Error bounds on the dipole moment μ_z of HSiAs

HSiAs is linear, in the order H–Si–As along z. It has Si–H = 1.49 Å and Si–As = 2.06 Å. Ĥ is the Coulomb Hamiltonian of 10 electrons (38 more are frozen) in 9 orbitals: 10σ² 11σ² 12σ² 5π⁴ of Hartree–Fock (RHF) in cc-pVDZ, and the 4 virtual combinations closest to the STO-3G space. Its rounded integrals define a finite-basis problem, not the continuum one. Energies are in mEh, with totals counted from E(RHF) = −2523.616 Eh. The Fock levels are 10σ −795 (60% on As), 11σ −636 (42% on Si), 12σ −418 (61% on As), 5π −309 (61% on As), 6π 138 (61% on Si), 13σ 180 and 14σ 626 (57% on Si). Percentages are uncertified weights of orbitals on atoms and, below, of vectors in excitations i → a of the RHF determinant (only the largest are listed).

ψ is the lowest of 1436 ¹A₁ states (in C₂v), and A is the dipole moment μ_z, Σqz over all charges q, about the centre of nuclear charge (in D). Operators are projected on these states. Atomic orbitals are the valence STO-3G functions, projected on the active orbitals and Löwdin-orthogonalized. Enclose ⟨A⟩ in ψ from the means E, a and standard deviations σ, Δ of Ĥ, A in trial states φ: the normalized Møller–Plesset wavefunctions through a given order. A sharp floor under the second level may be used. Bounds are rounded outwards. Widths are taken from the printed bounds; other table entries, intermediate steps and diagnostics use unrounded values.

As an exception, ratios quoted in the text come from the printed numbers. Bounds on sin θ are rounded up, and the worst-case cos θ down.

The one-electron matrix of A has the rounded eigenvalues −6.58, −2.64 (×2), −0.87, 4.14, 6.3 (×2), 9.37, 14.17, and the frozen electrons add −24.19. Filling the unrounded ones from either end with 5 pairs gives A₋ = −41.4 ≤ A ≤ A₊ = 56.4. Shell by shell, RHF gives −24.194 (frozen electrons) + 2×1.095 (10σ) + 2×8.560 (11σ) − 2×0.547 (12σ) + 4×0.877 (5π) ≈ −2.47. The determinant's Δ² = 4×4.37² (5π → 6π) + 2×4.88² (12σ → 13σ) + 2×1.23² (11σ → 13σ) + 2×0.989² (11σ → 14σ) + … ≈ 11.4², and its σ² = 312² is 30% 5π² → 6π², 17% 12σ 5π → 6π 13σ and 6.0% 12σ 5π → 6π 14σ. The second ¹A₁ level (92% 5π → 6π), rounded down, is β = 119. A verified Cholesky factorization of Ĥ − β plus a rank-one term proves that only ψ lies below it (this step needs the whole matrix, and is not timed below).

Write ψ = φ cos θ + χ sin θ, with χ ⊥ φ. Any admixture of levels above β adds to the spread of φ's energy, so (Temple, Eckart) tan θ ≤ σ/(β − E), which for order 1 is 142.2/(119 + 80.4): at worst, sin θ = 0.581 and cos θ = 0.8139. If B ⪰ 0 has mean b in φ, Cauchy–Schwarz gives ⟨B⟩ ≥ ⟨ψ|B|φ⟩²/b ≥ (b cos θ − Δ sin θ)²/b for a positive bracket (Weinhold). Here a = −2.26 and Δ = 9.054. For B = A + 41.4 the bracket is 39.14×0.8139 − 9.054×0.581 = 26.60, so ⟨A⟩ ≥ −41.4 + 26.60²/39.14 ≈ −23.4. For B = 56.4 − A the bracket is 58.66×0.8139 − 9.054×0.581 = 42.48, so ⟨A⟩ ≤ 56.4 − 42.48²/58.66 ≈ 25.7.

The same steps for each trial state, with the milliseconds taken to find it, give:
φ | dimension | ms | E | σ | a | Δ | sin θ ≤ | lower | upper
RHF | 1 | <0.1 | 0.0 | 312 | −2.47 | 11.4 | 0.935 | −41.2 | 54.6
order 1 | 78 | 1 | −80.4 | 142 | −2.26 | 9.05 | 0.581 | −23.4 | 25.7
order 2 | 751 | 3 | −92.0 | 64.9 | −1.76 | 8.80 | 0.295 | −10.0 | 8.2
order 3 | 1380 | 4 | −94.3 | 37.0 | −1.94 | 8.62 | 0.172 | −6.0 | 2.7
order 4 | 1436 | 4 | −95.0 | 24.1 | −1.81 | 8.60 | 0.112 | −4.2 | 0.9
order 6 | 1436 | 6 | −95.3 | 13.3 | −1.81 | 8.56 | 0.0621 | −3.1 | −0.5
order 8 | 1436 | 7 | −95.4 | 8.72 | −1.81 | 8.55 | 0.0407 | −2.6 | −1.0

Every interval contains the RHF value, −2.47, so the direction of the correlation shift is not decided. ⟨A⟩ is negative, as order 6 is the first to prove, so that the As end is the negative one. The width at order 8 is 2.4 times 0.658, the distance from RHF's −2.471 to the uncertified true −1.813.

Diagonalization (uncertified) gives E₀ = −95.37 and ⟨A⟩ = −1.813, and locates the slack. For some of the trial states, the table compares the bound on sin θ that an exact E₀ would allow with the true value, and then shows what the error χ is made of and how much it changes ⟨A⟩:
φ | E − E₀ | Eckart's √((E − E₀)/(β − E₀)) | true sin θ | χ | unsigned cosine of χ and (A − a)φ | linear term, sin 2θ ⟨χ, Aφ⟩ | ⟨A⟩ − a
order 1 | 15 | 0.27 | 0.14 | 54% doubles | 0.17 | 0.42 | 0.45
order 2 | 3.4 | 0.13 | 0.070 | 65% doubles | 0.053 | −0.066 | −0.053
order 3 | 1.0 | 0.070 | 0.041 | 61% doubles | 0.18 | 0.13 | 0.13
order 4 | 0.36 | 0.042 | 0.023 | 63% doubles | 0.0045 | −0.0018 | 0.00019
order 6 | 0.065 | 0.018 | 0.0084 | 57% doubles | 0.0041 | 0.00059 | 0.0011

At order 2, the bound on sin θ is 4.2 times the truth: it allows for an error only 214 above E₀, while the root-mean-square excitation is 927. For order 2, (A − a)φ is 86% singles and χ mainly doubles, and taking the two as parallel overstates the linear term 19-fold.

With order 8's sin θ ≤ 0.0407, other observables are bounded too:
observable | range | RHF | a | Δ | lower | upper
valence population of Si, the number of electrons in its atomic orbitals | [0, 8] | 3.68 | 3.74 | 1.05 | 3.64 | 3.84
local spin of Si, S² of the electrons in its valence atomic orbitals | [0, 6] | 1.43 | 1.90 | 1.52 | 1.78 | 2.04

Varying Si–As, with new orbitals, order 8 gives:
Si–As | β − E | σ | sin θ ≤ | range | a | Δ | lower | upper
1.80 Å | 267 | 2.53 | 0.00949 | [−38.9, 51.2] | −2.07 | 8.11 | −2.23 | −1.90
2.06 Å | 214 | 8.72 | 0.0407 | [−41.4, 56.4] | −1.8 | 8.55 | −2.6 | −1.0
2.40 Å | 160 | 42.3 | 0.256 | [−46, 64] | −1 | 9.11 | −9 | 8
2.80 Å | 50 | 394 | 0.993 | [−51, 73] | 0.4 | 11.9 | A₋ | A₊
3.30 Å | −1656 | 1050 | no bound | – | – | – | – | –